Completing the square for H₆⁵⁺ as a piece of the simple cubic lattice

Nuclei 1–6, each of charge 1, are fixed at (0,0,0), (0,0,1), (0,1,0), (0,1,1), (1,0,1) and (1,1,1), in units of 1.2. An electron in ℝ³, at distances r₁, …, r₆ from them, has H = −½Δ − 1/r₁ − … − 1/r₆ in atomic units. We bound its ground energy E from below by an inequality that holds point by point.

Bounds are rounded outwards (lower ones down, upper ones up). Gaps, and the percentages of them closed, come from the printed numbers.

For any real vector field F, ‖∇ψ + Fψ‖² ≥ 0 shows that E is at least the infimum of W = V + ½div F − ½|F|², V being H's potential. With unit vectors uᵢ pointing away from the nuclei, div uᵢ = 2/rᵢ. So F = u₁ + u₂ + u₃ + u₄ + u₅ + u₆ cancels V exactly, but reaches |F| = 6 far away and proves only E ≥ −18.

The point group C₂v makes the sites within {1,3,5,6} and {2,4} equivalent. The distances are
site | to 1 | to 2 | to 3 | to 4 | to 5 | to 6
1 | 0 | 1.2 | 1.2 | 1.70 | 1.70 | 2.08
2 | 1.2 | 0 | 1.70 | 1.2 | 1.2 | 1.70

Keep those cusps but let F = Σ fᵢuᵢ weaken with tᵢ = rᵢ/(rᵢ + 1.2). Then V + ½div F = Σ [(fᵢ − Zᵢ)/rᵢ + ½uᵢ·∇fᵢ], Zᵢ being the charges. Tuning the coefficients, and then searching among round ones nearby, gives
f₁ = 1 − 1.3t₁ − 2.9t₁² + 0.8t₁t₂ + 1.7t₁t₃ + 0.4t₁t₄ + 1.1t₁t₅ − 0.7t₁t₆,
f₂ = 1 − 2.3t₂ − 2.6t₂² + 1.7t₂(t₁+t₅) + 0.3t₂(t₃+t₆) + 1.2t₂t₄,
and the others by symmetry. Far away every t is 1, so Σ fᵢ = 4×0.1 + 2×1.3 = 3 and W = −4.5. At some nearer points, in floating point, with W from the two rounded columns before it:
point | all tᵢ | all fᵢ | V + ½div F | ½F² | W
centroid | 0.47 0.41 0.47 0.41 0.47 0.47 | 0.44 0.60 0.44 0.60 0.44 0.44 | −4.607 | 0.067 | −4.674
midway 1–2 | 0.33 0.33 0.53 0.53 0.53 0.60 | 0.76 0.76 0.25 0.42 0.29 0.26 | −3.971 | 0.436 | −4.407
midway 1–3 | 0.33 0.53 0.33 0.53 0.60 0.60 | 0.72 0.38 0.72 0.38 0.25 0.25 | −3.767 | 0.567 | −4.334
midway 2–4 | 0.53 0.33 0.53 0.33 0.53 0.53 | 0.30 0.78 0.30 0.78 0.30 0.30 | −4.163 | 0.292 | −4.455
midway 1–5 | 0.41 0.41 0.55 0.55 0.41 0.55 | 0.61 0.60 0.30 0.39 0.61 0.30 | −3.920 | 0.660 | −4.580
At a nucleus W stays finite, but can depend on the direction of approach: −3.81 ± 0.42 at 1 and −3.99 ± 0.28 at 2. The lowest value that a search finds is −4.694, at the distances 1.0, 1.0, 1.0, 1.0, 2.0, 2.0 from the nuclei. Points prove nothing between them, so interval arithmetic covers space, up to symmetry, with about 90000 boxes, and proves W ≥ −4.7 in all of them and beyond. Hence E ≥ −4.7.

W is concave in the coefficients, so tuning them is a convex problem. The proved floors below come from unrounded coefficients, tuned with a penalty on their size and a margin far away to spare boxes; the last column is the optimum without those, on sample points and uncertified. If ten million boxes give no proof, the penalty is raised, and the table counts only the last try. Gaps are measured from the top of −4.5148 ≤ E ≤ −4.5123, which 13 Sturmian shells give in 2.1 s.
terms in fᵢ | coefficients | E ≥ | gap/(−E) | boxes | time | optimum
tᵢ | 2 | −6.63 | 47% | 2000 | 0.6 s | −6.61
up to tᵢ² | 4 | −6.36 | 41% | 4000 | 0.3 s | −6.29
up to tᵢ⁴ | 8 | −5.06 | 12% | 50000 | 0.8 s | −5.04
up to tᵢ², tᵢtⱼ | 12 | −4.66 | 3.3% | 300000 | 3.3 s | −4.65
up to tᵢ³, tᵢtⱼ | 14 | −4.585 | 1.6% | 1000000 | 11 s | −4.583
up to tᵢ⁴, tᵢtⱼ, tᵢ²tⱼ, tᵢtⱼ² | 32 | −4.547 | 0.77% | 3000000 | 23 s | −4.545

From the optimum −6.29, two more powers of tᵢ close 70% of the gap, and the products tᵢtⱼ instead close 92%. In the second row, 60% of the optimum's Lagrange multipliers sit within 0.06 of {1,3,5,6}, where W swings over −5.02 ± 1.27 with the direction. With the products that swing is ± 0.44. Leaving out one product and its symmetric partners lowers the optimum −4.65 to −4.70 for t₁t₂ (1.2 apart) and −4.69 for t₁t₃ (1.2 apart), but widens the fourth row's optimal gap by under a fifth for t₁t₄ (1.70 apart), t₁t₅ (1.70 apart), t₁t₆ (2.08 apart) or t₂t₄ (1.2 apart).